Four electrons on a ring with two barriers

Four electrons (ħ = m = 1) move in the continuum on a ring of circumference 6, with −3 ≤ x ≤ 3, in the potential v(x) = 0.5χ[−1.75, −1.25] + 2χ[1.25, 1.75], where χ is 1 on its interval and 0 elsewhere. They have the softened Coulomb repulsion w(r) = 2/√(r² + 0.0625) along the chord r = (6/π)|sin(πΔx/6)|. E is the lowest singlet without flux. What does a flux Φ of half a quantum do?

Bounds, including those on w and one-electron levels, are rounded outwards (lower ones down, upper ones up). Gaps come from the printed numbers.

The lowest one-electron levels are:
Φ | orbital | free wavenumber | energy to first order in v | certified at least
0 | 1 | 0 | 0 + 0.208 | 0.142
0 | 2, 3 | ±(1/3)π | 0.548 + 0.208 ± 0.199 | 0.557, 0.904
0 | 4, 5 | ±(2/3)π | 2.193 + 0.208 ± 0.172 | 2.227, 2.586
½ | 1, 2 | ±(1/6)π | 0.137 + 0.208 ± 0.124 | 0.213, 0.354
½ | 3, 4 | ±(1/2)π | 1.234 + 0.208 ± 0.113 | 1.329, 1.552
Dropping w gives E ≥ 2 × 0.142 + 2 × 0.557 = 1.398, and w ≥ w(6/π) ≥ 1.038 for each of six pairs raises that to 7.626.

A preliminary trial state gives E ≤ 12.09. Bazley's inequality w ≥ P[P(w + c)⁻¹P]⁻¹P − c holds for any projection P and shift c > 0. If P keeps the orbital products with energy under the cutoff 12.09 + 6c, all others stay at or above 12.09, and a finite matrix gives the bound. Projected singly, the pairs in the orbitals (1,1,2,2), even or odd under exchange, would trade means for harmonic means:
pair | number | ⟨w⟩ | 1/⟨1/(w + 1)⟩ − 1
(1,1) even | 1 | 2.380 | 1.797
(1,2) odd | 3 | 2.340 − 1.075 ≈ 1.265 | 1.218
(1,2) even | 1 | 2.340 + 1.075 ≈ 3.415 | 2.641
(2,2) even | 1 | 2.571 | 1.832
First order is about 1.398 + 2.380 + 3 × 1.265 + 3.415 + 2.571 ≈ 13.559. The cutoff 18.09 keeps 409 singlets and gives 11.978. The best trial state's main configurations in the first eight orbitals have these uncertified weights.
orbitals | energy | in that matrix's lowest state | in the best trial state
(1,1,2,2) | 2 × 0.142 + 2 × 0.557 = 1.398 | 0.6389 | 0.6280
(1,2,3,4) | 0.142 + 0.557 + 0.904 + 2.227 = 3.830 | 0.0941 | 0.0969
(2,2,3,3) | 2 × 0.557 + 2 × 0.904 = 2.922 | 0.0886 | 0.0872
(1,2,2,3) | 0.142 + 2 × 0.557 + 0.904 = 2.160 | 0.0280 | 0.0277
(1,2,2,5) | 0.142 + 2 × 0.557 + 2.586 = 3.842 | 0.0268 | 0.0274
(1,1,3,3) | 2 × 0.142 + 2 × 0.904 = 2.092 | 0.0196 | 0.0211
(1,1,4,4) | 2 × 0.142 + 2 × 2.227 = 4.738 | 0.0200 | 0.0205
all others | – | 0.0840 | 0.0912

Rayleigh–Ritz gives upper bounds, and gaps are relative to w's effect, 10.6.
c | cutoff | states | lower | upper | gap | time
1 | 18.09 | 409 | 11.978 | 12.017 | 0.37% | 0.13 s
3 | 30.09 | 1150 | 12.0008 | 12.0105 | 0.092% | 0.93 s
So 12.0008 ≤ E ≤ 12.0105. The trial state has ⟨Σw⟩ ≈ 9.61 and largest natural occupations 1.705, 1.624, 0.401, 0.207.

The same method encloses the other states.
state | bound without w | main orbitals and weight | lower | upper | minus E
lowest triplet at Φ = 0 | 1.745 | (1,1,2,3), 76% | 11.9142 | 11.9233 | [−0.0963, −0.0775]
lowest quintet at Φ = 0 | 3.830 | (1,2,3,4), 98% | 12.8197 | 12.8212 | [0.8092, 0.8204]
lowest singlet at Φ = ½ | 1.134 | (1,1,2,2), 73% | 11.6795 | 11.6890 | [−0.3310, −0.3118]
lowest triplet at Φ = ½ | 2.109 | (1,2,2,3), 45% | 12.2294 | 12.2381 | [0.2189, 0.2373]
lowest quintet at Φ = ½ | 3.448 | (1,2,3,4), 98% | 12.4717 | 12.4733 | [0.4612, 0.4725]
The flux lowers the ground state by between 0.2252 and 0.2438. The ground state is a triplet at Φ = 0 and a singlet at Φ = ½.

Other repulsions give:
w | ground state at Φ = 0 | at Φ = ½ | shift
0.2/√(r² + 0.0625) | singlet [2.5917, 2.5939] | singlet [2.3036, 2.3056] | [−0.2903, −0.2861]
0.5/√(r² + 0.0625) | singlet [4.3038, 4.3120] | singlet [3.9893, 3.9969] | [−0.3227, −0.3069]
1/√(r² + 0.0625) | singlet [6.991, 7.017] | singlet [6.655, 6.683] | [−0.362, −0.308]
3/√(r² + 0.0625) | triplet [16.544, 16.567] | singlet [16.395, 16.413] | [−0.172, −0.131]